At which order in the interaction does each density-matrix bound fail? Nitromethane (CH₃NO₂) with N–O at 1.8 Å, (6e, 6o)

The model geometry is Cs, with these bond lengths in Å: C–N 1.49; each N–O 1.21; C–H1, C–H3 1.09; C–H2 1.09. Angles: O1–N–C 117°, H2–C–N 107°, H1–C–N 108°. Dihedrals: H2–C–N–O1 −89°, H1–C–N–O1 30°, H3–C–N–O1 152°. From there N–O1 and N–O2 are set to 1.8 Å, the pieces moving rigidly. H is the Coulomb Hamiltonian of 6 electrons in the 6 active orbitals of a ¹A′ CASSCF/cc-pVDZ solution, with 13 inner orbitals (9 a′, 4 a″) kept full. The orbitals listed are the canonical Hartree–Fock orbitals of this H. This finite model is defined by its integrals in double precision, and its lower bounds say nothing about the continuum.

Orbitals (Cs labels; main atomic weights):
1 (a″): σ(N–O); O 2p 50%, N 2p 48%
2 (a′): π(N–O); O 2p 83%, N 2p 14%
3 (a″): nonbonding; O 2p 80%, N 2p 19%
4 (a′): π*(N–O); N 2p 69%, O 2p 24%
5 (a′): σ*(N–O); O 2p 81%, N 2s 9%
6 (a″): σ*(N–O); O 2p 70%, N 2p 27%

The determinant Φ with occupations |222000⟩ lies at −243.2419 hartree. E is H's lowest singlet eigenvalue, in millihartree (mEh) from there, and −E will be called the correlation energy. Now let F be Φ's Fock operator and H(λ) = F + λ(H − F), with integrals again in double precision. E(λ) is its lowest singlet eigenvalue minus ⟨Φ|H(λ)|Φ⟩. How do the lower bounds on E(λ)/λ² depend on λ?

Energy bounds are rounded outwards (lower ones down, upper ones up). The gaps and percentages that follow come from the printed numbers.

⟨H⟩ is linear in the one- and two-electron density matrices (the moments), so its minimum under conditions that every state obeys is a lower bound, here certified in interval arithmetic. The minimizing moments are called the optimum. With annihilators a, occupations n = a†a and their total N, ⟨B†B⟩ ≥ 0 for any linear combination B of monomials aa (D), a†a† (Q) or a†a (G). For aaa (T1) or a†aa (T2), the three-electron terms cancel in ⟨B†B + BB†⟩ ≥ 0. The moments are spin-invariant, and obey the sum rules ⟨X(N − 6)⟩ = ⟨XS_z⟩ = 0 for X = 1 or a†a.

The orbital energies are −545, −525, −449, −68, 138, 208 mEh. As λ → 0, E/λ² tends to the MP2 energy. In it, moving electrons i,j → a,b gives −c(x² + y² − xy)/Δ, with the repulsion integrals x = (i,a|j,b) and y = (i,b|j,a), the rise Δ in orbital energies, and c = 1, 2 or 4 orderings of the indices. The largest terms are:
1,2 → 4,6: (1,4|2,6) = −10 and (1,6|2,4) = −67, so −4×(10² + 67² − 10×67)/1210 = −13.0
1,3 → 4,5: (1,4|3,5) = −11 and (1,5|3,4) = 44, so −4×(11² + 44² + 11×44)/1064 = −9.6
2,3 → 4,6: (2,4|3,6) = 44 and (2,6|3,4) = −12, so −4×(44² + 12² + 44×12)/1114 = −9.4
2,2 → 4,4: (2,4|2,4) = 83, so −83²/914 = −7.5
3,3 → 4,4: (3,4|3,4) = 75, so −75²/762 = −7.4
1,1 → 6,6: (1,6|1,6) = 94, so −94²/1506 = −5.9
1,3 → 6,6: (1,6|3,6) = −48, so −2×48²/1410 = −3.3
From unrounded integrals, all terms add up to −71.05 (uncertified).

Bounds on E/λ², from above by the numerically exact full-CI state Ψ, with each gap as a share of that correlation energy. Pauli caps each spin orbital at one electron, and – was not solved. At λ = 2, the lowest state is no longer one that resembles Φ.
λ | weight of Φ | upper | D+Pauli | DQ | DG | DQG | DQG+T1 | DQG+T1+T2
1/32 | 0.99994 | −71.668 | −39925 (55608%) | −246.2 (244%) | −78.45 (9.5%) | −76.64 (6.9%) | −72.173 (0.70%) | –
1/16 | 0.99974 | −72.367 | −20582 (28341%) | −249.2 (244%) | −79.58 (10%) | −77.44 (7.0%) | −72.807 (0.61%) | –
1/8 | 0.9989 | −74.0482 | −10960 (14701%) | −258.4 (249%) | −82.33 (11%) | −79.54 (7.4%) | −74.389 (0.46%) | −74.0557 (0.010%)
1/4 | 0.9947 | −78.8421 | −6183 (7742%) | −303 (284%) | −89.96 (14%) | −86.33 (9.5%) | −79.239 (0.50%) | −78.8991 (0.072%)
1/2 | 0.9582 | −98.926 | −3855 (3797%) | −654 (561%) | −120.1 (21%) | −114.25 (15%) | −101.08 (2.2%) | −99.436 (0.52%)
1 | 0.110 | −310.53 | −2698 (769%) | −1603 (416%) | −345.4 (11%) | −338.4 (9.0%) | −319.04 (2.7%) | −313.78 (1.0%)
2 | 0.000 | −633.8003 | −1888 (198%) | −1251 (97%) | −635.025 (0.19%) | −634.122 (0.051%) | −633.8442 (0.0069%) | −633.8014 (0.00017%)
−1/2 | 0.9820 | −69.2780 | −4103 (5823%) | −933 (1247%) | −82.50 (19%) | −80.02 (16%) | −71.53 (3.3%) | −69.3632 (0.12%)
−1 | 0.877 | −79.666 | −2963 (3619%) | −2264 (2742%) | −115.6 (45%) | −113.2 (42%) | −85.81 (7.7%) | −80.225 (0.70%)
seconds at λ = 1 | – | – | 0.06 | 0.08 | 0.1 | 0.1 | 0.3 | 1.0

If a gap in E goes as λᵖ, then doubling λ multiplies the gap in E/λ² by 2ᵖ⁻².
conditions | λ | p
D+Pauli | 1/32 to 1/16 | 2 + log₂(20509.633/39853.332) = 1.0
DQ | 1/32 to 1/16 | 2 + log₂(176.833/174.532) = 2.0
DG | 1/32 to 1/16 | 2 + log₂(7.213/6.782) = 2.1
DQG | 1/32 to 1/16 | 2 + log₂(5.073/4.972) = 2.0
DQG+T1 | 1/32 to 1/16 | 2 + log₂(0.440/0.505) = 1.8
DQG+T1+T2 | 1/8 to 1/4 | 2 + log₂(0.0570/0.0075) = 4.9
To judge by these couplings: D+Pauli fails already at first order; DQ, DG, DQG and DQG+T1 get the second-order (MP2) term wrong; DQG+T1+T2 has an error that falls much faster than λ².

An eigenvalue is the least value of a condition's mean square over B with coefficients of norm 1. These are uncertified, like the moments below (– if above −10⁻⁵).
λ | 1/8 | 1/4 | 1/2 | 1 | 2 | −1/2 | −1
G at the DQ optimum | −0.0099 | −0.053 | −0.48 | −2.0 | −2.0 | −2.0 | −2.0
T1 at the DQG optimum | −0.00014 | −0.00072 | −0.0049 | −0.061 | −0.0058 | −0.0026 | −0.031
T2 at the DQG optimum | −0.00026 | −0.0015 | −0.0087 | −0.089 | −0.015 | −0.0063 | −0.051

At λ = 1/4, the DQ optimum violates G, for example on orbitals 1 [σ(N–O)] and 2 [π(N–O)]. Take B₁ = a†₂↑a₁↓ and B₂ = a†₁↑a₂↓.
rounded mean of | Ψ | DQ
B₁†B₁ = n₁↓(1−n₂↑) = n₁↓ − n₁↓n₂↑ | 0.0013 | 0.0007
B₂†B₂ = (1−n₁↑)n₂↓ = n₂↓ − n₁↑n₂↓ | 0.0012 | −0.0006
B₁†B₂ = a†₁↓a₂↑a†₁↑a₂↓ = −a†₁↑a†₁↓a₂↓a₂↑ | −0.0003 | −0.0038
The last column's −0.0006 for B₂ is already impossible, and the cross term makes it worse. For B = B₁ + B₂, ⟨B†B⟩ = 0.0007 − 0.0006 − 2×0.0038 = −0.0075, against 0.0019 in Ψ.

At λ = 1/4, the DQG optimum violates T1, for example on orbitals 1 [σ(N–O)], 2 [π(N–O)], 3 [nonbonding], 4 [π*(N–O)] and 5 [σ*(N–O)]. Take B₁ = a₃↑a₂↑a₁↑ and B₂ = a₅↑a₄↑a₂↑ (braces are anticommutators).
rounded mean of | Ψ | DQG
{B₁†, B₁} = n₁↑n₂↑n₃↑ + (1−n₁↑)(1−n₂↑)(1−n₃↑) = 1 − n₁↑ − n₂↑ − n₃↑ + n₁↑n₂↑ + n₁↑n₃↑ + n₂↑n₃↑ | 0.99545 | 0.99597
{B₂†, B₂} = n₂↑n₄↑n₅↑ + (1−n₂↑)(1−n₄↑)(1−n₅↑) | 0.00032 | 0.00002
{B₁†, B₂} = −[n₂↑ + (1−n₂↑)]a†₁↑a†₃↑a₅↑a₄↑ = −a†₁↑a†₃↑a₅↑a₄↑ | −0.01601 | −0.01817
In the last column the cross term's size exceeds the Cauchy–Schwarz limit √(0.99597×0.00002) = 0.00446. For B = B₁ + 35B₂, ⟨B†B + BB†⟩ = 0.99597 + 1225×0.00002 − 70×0.01817 = −0.25143, against 0.26675 in Ψ.

At λ = 1/4, the DQG optimum violates T2, for example on orbitals 1 [σ(N–O)], 4 [π*(N–O)] and 5 [σ*(N–O)]. Take B₁ = a†₅↓a₄↑a₁↑ and B₂ = a†₄↓a₅↑a₁↑.
rounded mean of | Ψ | DQG
{B₁†, B₁} = n₁↑n₄↑(1−n₅↓) + (1−n₁↑)(1−n₄↑)n₅↓ = n₅↓ + n₁↑n₄↑ − n₁↑n₅↓ − n₄↑n₅↓ | 0.00211 | 0.00197
{B₂†, B₂} = n₁↑(1−n₄↓)n₅↑ + (1−n₁↑)n₄↓(1−n₅↑) | 0.00046 | 0.00006
{B₁†, B₂} = −[n₁↑ + (1−n₁↑)]a†₄↑a†₄↓a₅↓a₅↑ = −a†₄↑a†₄↓a₅↓a₅↑ | −0.00040 | −0.00069
In the last column the cross term's size exceeds the Cauchy–Schwarz limit √(0.00197×0.00006) = 0.00034. For B = B₁ + 2B₂, ⟨B†B + BB†⟩ = 0.00197 + 4×0.00006 − 4×0.00069 = −0.00055, against 0.00235 in Ψ.

At λ = 2, the DQ optimum violates G, for example on orbitals 5, 6 [σ*(N–O)]. Take B₁ = a†₆↓a₅↓ and B₂ = a†₅↑a₆↑.
rounded mean of | Ψ | DQ
B₁†B₁ = n₅↓(1−n₆↓) = n₅↓ − n₅↓n₆↓ | 0.301 | −0.171
B₂†B₂ = (1−n₅↑)n₆↑ = n₆↑ − n₅↑n₆↑ | 0.008 | −0.171
B₁†B₂ = a†₅↓a₆↓a†₅↑a₆↑ = a†₅↑a†₅↓a₆↓a₆↑ | −0.002 | −0.648
The last column's −0.171 for B₁ is already impossible, and the cross term makes it worse. For B = B₁ + B₂, ⟨B†B⟩ = −0.171 − 0.171 − 2×0.648 = −1.638, against 0.305 in Ψ.

At λ = −1, the DG optimum violates Q, for example on orbitals 1 [σ(N–O)], 2 [π(N–O)], 3 [nonbonding], 4 [π*(N–O)] and 6 [σ*(N–O)]. Take B₁ = a†₄↓a†₆↑, B₂ = a†₂↓a†₆↑, B₃ = a†₁↑a†₄↓ and B₄ = a†₃↑a†₄↓.
rounded mean of | Ψ | DG
B₁†B₁ = (1−n₄↓)(1−n₆↑) = 1 − n₄↓ − n₆↑ + n₄↓n₆↑ | 0.90325 | 0.86584
B₂†B₂ = (1−n₂↓)(1−n₆↑) = 1 − n₂↓ − n₆↑ + n₂↓n₆↑ | 0.04407 | 0.06335
B₃†B₃ = (1−n₁↑)(1−n₄↓) = 1 − n₁↑ − n₄↓ + n₁↑n₄↓ | 0.01033 | 0.02016
B₄†B₄ = (1−n₃↑)(1−n₄↓) = 1 − n₃↑ − n₄↓ + n₃↑n₄↓ | 0.01100 | 0.01584
B₁†B₂ = −(1 − n₆↑)a†₂↓a₄↓ | −0.11881 | −0.13352
B₁†B₃ = (1 − n₄↓)a†₁↑a₆↑ | 0.00120 | 0.02216
B₁†B₄ = (1 − n₄↓)a†₃↑a₆↑ | −0.01119 | −0.02917
B₂†B₃ = a₆↑a₂↓a†₁↑a†₄↓ = a†₁↑a†₄↓a₆↑a₂↓ | 0.00974 | 0.01597
B₂†B₄ = a₆↑a₂↓a†₃↑a†₄↓ = a†₃↑a†₄↓a₆↑a₂↓ | −0.00855 | −0.01496
B₃†B₄ = −(1 − n₄↓)a†₃↑a₁↑ | −0.00654 | −0.00115
For B = 2B₁ + 9B₂ − 8B₃ + 11B₄, the last column gives ⟨B†B⟩ = 4×0.86584 + 81×0.06335 + 64×0.02016 + 121×0.01584 − 36×0.13352 − 32×0.02216 − 44×0.02917 − 144×0.01597 − 198×0.01496 + 176×0.00115 = −0.05709, against 2.42245 in Ψ.

The DQ gap is 37 times the DG gap with repulsion (λ = 1), and 61 times it with attraction (λ = −1).